Weighted Anderson clusters for a spin-(½, 1, ½) Heisenberg strip with three sites, two squares and one hexagon per cell

Each cell n ∈ ℤ has spins aₙ, bₙ and cₙ of lengths ½, 1 and ½ (ħ = 1), and

H = Σₙ [aₙ·bₙ + aₙ·cₙ + cₙ·aₙ₊₂ + aₙ·bₙ₊₁ + bₙ·aₙ₊₁].

Bound the ground-state energy per cell, e, by sharing each coupling among its copies in a finite cluster, equally and then optimally.

Gaps and percentage ranges come from the printed, rounded bounds, and the ranges are rounded outwards (lower ends down, upper ends up).

If the translates of K add up to H, then e is at least K's lowest level. All bounds are verified and rounded outwards. On the consecutive sites c₁, a₂, b₂, c₂, a₃, b₃ (written c₁…b₃), equal shares give

K = (1/2) (a₂·b₂ + a₃·b₃) + a₂·c₂ + c₁·a₃ + a₂·b₃ + b₂·a₃.

The sectors of K begin at −2.139 for total spin 0 (6 multiplets), −2.505 for 1 (13), −2.867 for 2 (11), −0.693 for 3 (5) and 2 for 4 (1). So e ≥ −2.867.

On a₁…b₃, equal shares give

K = (1/3) (a₁·b₁ + a₂·b₂ + a₃·b₃) + (1/2) (a₁·c₁ + a₂·c₂ + a₁·b₂ + a₂·b₃ + b₁·a₂ + b₂·a₃) + c₁·a₃.

The lowest sectors of K begin at −2.147 for total spin ½ (43 multiplets), −2.500 for 3/2 (59), −2.7464 for 5/2 (46) and −1.643 for 7/2 (23). So e ≥ −2.747.

The lowest multiplet has ⟨a₁·b₁⟩ = −0.59, ⟨a₂·b₂⟩ = −0.53 and ⟨a₃·b₃⟩ = −0.48; ⟨a₁·c₁⟩ = −0.321 and ⟨a₂·c₂⟩ = −0.334; ⟨a₁·b₂⟩ = −0.77 and ⟨a₂·b₃⟩ = −0.67; ⟨b₁·a₂⟩ = −0.67 and ⟨b₂·a₃⟩ = −0.61. To first order, moving part of a positive coupling to a copy with a higher mean raises the level, though the joint optimum need not follow this for every copy. Optimizing and rounding gives

K = 0.05 a₁·b₁ + 0.5 a₂·b₂ + 0.45 a₃·b₃ + 0.2 a₁·c₁ + 0.8 a₂·c₂ + c₁·a₃ + 0.15 a₁·b₂ + 0.85 a₂·b₃ + 0.55 b₁·a₂ + 0.45 b₂·a₃.

The lowest sectors of K begin at −2.166 for total spin ½, −2.424 for 3/2, −2.717 for 5/2 and −2.394 for 7/2. So e ≥ −2.717.

Matrix-product states of bond dimension χ give e ≤ −2.244 (χ = 2), −2.416 (χ = 4), −2.451 (χ = 8) and −2.452 (χ = 16 to 48). For 8 of the 15 clusters tried, picked by their results, the table has the lower bound with equal shares, that level's total spin, and the bound with optimized shares. A gap is the distance to −2.452 as a fraction of |e| ≈ 2.452.

cluster | spins | states | equal shares | total spin | gap | optimized | gap | time
c₁…b₃ | 6 | 144 | −2.867 | 2 | 17% | −2.867 | 17% | 0.02 s
b₁…b₃ | 7 | 432 | −2.732 | 3 | 11% | −2.731 | 11% | 0.04 s
b₁…c₃ | 8 | 864 | −2.679 | 7/2 | 9.3% | −2.678 | 9.2% | 0.07 s
c₁…b₄ | 9 | 1728 | −2.642 | 3 | 7.7% | −2.500 | 2.0% | 0.2 s
a₁…a₄ | 10 | 3456 | −2.731 | 5/2 | 11% | −2.661 | 8.5% | 0.3 s
c₁…c₄ | 10 | 3456 | −2.610 | 7/2 | 6.4% | −2.499 | 1.9% | 0.3 s
b₁…b₄ | 10 | 5184 | −2.581 | 4 | 5.3% | −2.497 | 1.8% | 0.5 s
b₁…c₄ | 11 | 10368 | −2.559 | 9/2 | 4.4% | −2.495 | 1.8% | 1 s

So −2.495 ≤ e ≤ −2.452. The lower bound comes from the row b₁…c₄, by a separate certificate that is not printed. Optimized, c₁…b₄ already beats the −2.559 of eleven spins with equal shares.

On b₁…c₄, the rounded shares below, listed from left to right, prove e ≥ −2.496. This cluster's −2.495 in the table above uses the shares before rounding. At the optimum, some state of the lowest level gives all copies of a term one mean. The means are uncertified.

term | copies' means at equal shares | new shares | common mean at the optimum | trial state
aₙ·bₙ | −0.60, −0.55, −0.62 | 0.07, 0.89, 0.04 | −0.614 | −0.615
aₙ·cₙ | −0.29, −0.29, −0.33 | 0.06, 0.91, 0.03 | −0.314 | −0.311
cₙ·aₙ₊₂ | −0.35, −0.40 | 0.97, 0.03 | −0.322 | −0.311
aₙ·bₙ₊₁ | −0.71, −0.68 | 0.09, 0.91 | −0.625 | −0.607
bₙ·aₙ₊₁ | −0.61, −0.57, −0.60 | 0.06, 0.89, 0.05 | −0.620 | −0.607

The classical energy is −2, so fluctuations deepen it by 22.6 to 24.8%. Linear spin-wave theory gives −2.4432, above [−2.495, −2.452].

With coupling J on bₙ·aₙ₊₁, the cluster a₁…b₃ has these rounded best shares. The upper bounds use χ ≤ 16.

J | equal-share bound | shares of aₙ·bₙ | aₙ·cₙ | aₙ·bₙ₊₁ | bₙ·aₙ₊₁ | e ≥ | e ≤
0.25 | −2.348 | 0.35, 0.25, 0.4 | 0.7, 0.3 | 0.6, 0.4 | 0.1, 0.15 | −2.332 | −2.055
0.5 | −2.461 | 0.2, 0.35, 0.45 | 0.5, 0.5 | 0.35, 0.65 | 0.25, 0.25 | −2.449 | −2.173
1.5 | −3.094 | 0, 0.5, 0.5 | 0.1, 0.9 | 0, 1 | 0.9, 0.6 | −3.028 | −2.777
2 | −3.483 | 0, 0.5, 0.5 | 0, 1 | 0, 1 | 1.25, 0.75 | −3.377 | −3.141